Order of two Bloch levels at k = (1/2, 0, 0) in a base-centred orthorhombic lattice with space group Amm2

A particle in the infinite continuum has H = −∇² + V, with

V = 1.5 C₁ + 1.5 C₂ − 2 C₃
C₁ = cos x
C₂ = cos y cos z
C₃ = cos x cos y sin z

The coordinates are the phases bᵢ·r of the conventional cell's reciprocal basis, so ∇² = ∂x² + 1.5∂y² + 2∂z², with energies in units of ħ²b₁²/2m. Reciprocal vectors G = (h, j, l) have integer entries with j + l even, and |G|² = h² + 1.5j² + 2l².

At Bloch vector k = (1/2, 0, 0), sector A is odd under (x, y, z) → (−x, y, z) and (−x, −y, z). Sector B is even under (−x, y, z) and (x, −y, z). Bound their lowest levels, E_A and E_B, and Δ = E_B − E_A.

Bounds are rounded outwards (lower ones down, upper ones up). Percentages and bounds on Δ come from the printed numbers.

Term by term V ≥ −(1.5×1 + 1.5×1 + 2×1) = −5, and subdividing the cell proves V ≥ v = −4.01.

Sector A has symmetrized waves of kinetic energy 0.25, 2.25, 3.75, …, of which eight are needed.

function | kinetic energy t | mean square
f₁ = sin(x/2) | 0.25 | 1/2
f₂ = sin(3x/2) | 2.25 | 1/2
f₃ = sin(x/2) cos y sin z | 3.75 | 1/8
f₄ = sin(x/2) cos y cos z | 3.75 | 1/8
f₅ = sin(3x/2) cos y sin z | 5.75 | 1/8
f₆ = sin(3x/2) cos y cos z | 5.75 | 1/8
f₇ = sin(5x/2) | 6.25 | 1/2
f₈ = sin(5x/2) cos y sin z | 9.75 | 1/8

C₁f₁ = −(1/2) f₁ + (1/2) f₂
C₂f₁ = f₄
C₃f₁ = −(1/2) f₃ + (1/2) f₅
Vf₁ = −0.75 f₁ + 0.75 f₂ + f₃ + 1.5 f₄ − f₅
C₁f₂ = (1/2) f₁ + (1/2) f₇
C₂f₂ = f₆
C₃f₂ = (1/2) f₃ + (1/2) f₈
Vf₂ = 0.75 f₁ − f₃ + 1.5 f₆ + 0.75 f₇ − f₈

So f₁ has energy θ = 0.25 − 0.75 = −0.5, and squared couplings (after normalization) w₂ = 0.75² = 0.5625, w₃ = 1²/4 = 0.25, w₄ = 1.5²/4 = 0.5625 and w₅ = 1²/4 = 0.25. Orthogonal to f₁ and f₂, H ≥ t + v ≥ 3.75 − 4.01 = −0.26. So E = −1.51 is a lower bound if the Schur complement of H − E on f₁ and f₂ is nonnegative. Each other function lowers that by at most the product of its couplings over t + v − E, which leaves 1/2 × [[a, b], [b, c]], with
a = 1.01 − 0.8125/1.25 − 0.25/3.25 ≥ 0.283
c = 3.76 − 0.25/1.25 − 0.5625/3.25 − 0.5625/3.75 − 0.25/7.25 ≥ 3.202
|b| = |0.75 + 0.25/1.25| ≤ 0.95
As a > 0 and ac ≥ b², E_A ≥ −1.51. From above, f₁ + u f₂ has energy (−0.5 + 1.5 u + 2.25 u²)/(1 + u²), and u = −0.25 gives E_A ≤ −0.69.

Sector B starts at t = 0.25, 2.25, 3.75, …, of which eight are needed.

function | t | mean square
g₁ = cos(x/2) | 0.25 | 1/2
g₂ = cos(3x/2) | 2.25 | 1/2
g₃ = cos(x/2) cos y cos z | 3.75 | 1/8
g₄ = cos(x/2) cos y sin z | 3.75 | 1/8
g₅ = cos(3x/2) cos y cos z | 5.75 | 1/8
g₆ = cos(3x/2) cos y sin z | 5.75 | 1/8
g₇ = cos(5x/2) | 6.25 | 1/2
g₈ = cos(5x/2) cos y sin z | 9.75 | 1/8

C₁g₁ = (1/2) g₁ + (1/2) g₂
C₂g₁ = g₃
C₃g₁ = (1/2) g₄ + (1/2) g₆
Vg₁ = 0.75 g₁ + 0.75 g₂ + 1.5 g₃ − g₄ − g₆
C₁g₂ = (1/2) g₁ + (1/2) g₇
C₂g₂ = g₅
C₃g₂ = (1/2) g₄ + (1/2) g₈
Vg₂ = 0.75 g₁ − g₄ + 1.5 g₅ + 0.75 g₇ − g₈

Here θ = 0.25 + 0.75 = 1, and w₂ = 0.75² = 0.5625, w₃ = 1.5²/4 = 0.5625, w₄ = 1²/4 = 0.25 and w₆ = 1²/4 = 0.25. Keeping g₁ and g₂, with E = −0.76 below 3.75 − 4.01:
a = 1.76 − 0.8125/0.5 − 0.25/2.5 ≥ 0.035
c = 3.01 − 0.25/0.5 − 0.5625/2.5 − 0.5625/3 − 0.25/6.5 ≥ 2.059
|b| = |0.75 − 0.25/0.5| ≤ 0.25
As a > 0 and ac ≥ b², E_B ≥ −0.76. From above, g₁ + u g₂ has energy (1 + 1.5 u + 2.25 u²)/(1 + u²), and u = −0.47 gives E_B ≤ 0.65.

So far −0.07 ≤ Δ ≤ 2.16, which leaves the order open. Now let P project on a sector's n functions of least kinetic energy, listed above or not. Ritz's upper bound ignores the rest. Schur's lower bound keeps the couplings to them, but lowers V to −4.01 among them. Aronszajn's lowers W = V + 4.01 ≥ 0 to WP(PWP)⁻¹PW, and also bounds the second level, which Temple's inequality needs.

sector | n | Ritz (upper) | Schur | Aronszajn | Temple | (upper − best lower)/splitting | time
A | 1 | −0.50 | −2.22 | −2.01 | no bound | 106% | 4 ms
A | 4 | −0.92 | −1.12 | −1.09 | −1.18 | 12% | 4 ms
A | 11 | −1.005 | −1.018 | −1.017 | −1.037 | 0.84% | 5 ms
A | 25 | −1.01295 | −1.01378 | −1.01375 | −1.01675 | 0.056% | 6 ms
A | 56 | −1.0136123 | −1.0136140 | −1.0136139 | −1.0136280 | 0.00011% | 9 ms
B | 1 | 1.00 | −1.99 | −1.85 | no bound | 200% | 4 ms
B | 4 | 0.52 | 0.18 | 0.24 | −0.04 | 20% | 4 ms
B | 11 | 0.425 | 0.403 | 0.405 | 0.353 | 1.4% | 5 ms
B | 25 | 0.41301 | 0.41218 | 0.41220 | 0.40697 | 0.057% | 5 ms
B | 56 | 0.41236961 | 0.41236882 | 0.41236882 | 0.41235588 | 5.5×10⁻⁵% | 10 ms

Hence 1.42598112 ≤ Δ ≤ 1.42598351, and A is lower. Among all the levels at this k (uncertified), E_A is band 1 and E_B is band 2.

First-order perturbation theory gives Δ = 1.5. Second order gives −0.5 − 0.5625/2 − 0.8125/3.5 − 0.25/5.5 ≈ −1.059 for A, which is provably too low, by about 3.2% of |Δ|. For B it gives 1 − 0.5625/2 − 0.8125/3.5 − 0.25/5.5 ≈ 0.441, which is provably too high, by about 2.0% of |Δ|.

Against E_B ≈ 0.41237, at n = 11 the Ritz value, 0.42500, is 0.01263 too high and the Schur bound, 0.40375, is 0.00862 too low. The omitted part of the state has mean kinetic energy 10 and mean potential −0.5 (uncertified), where the bound assumes −4.01. Giving every omitted function the least of their kinetic energies, 9.75, makes the Schur bound 0.40167, which multiplies its error by 1.2. Using the floor −5 instead makes the Schur bound 0.39887, which multiplies its error by 1.6.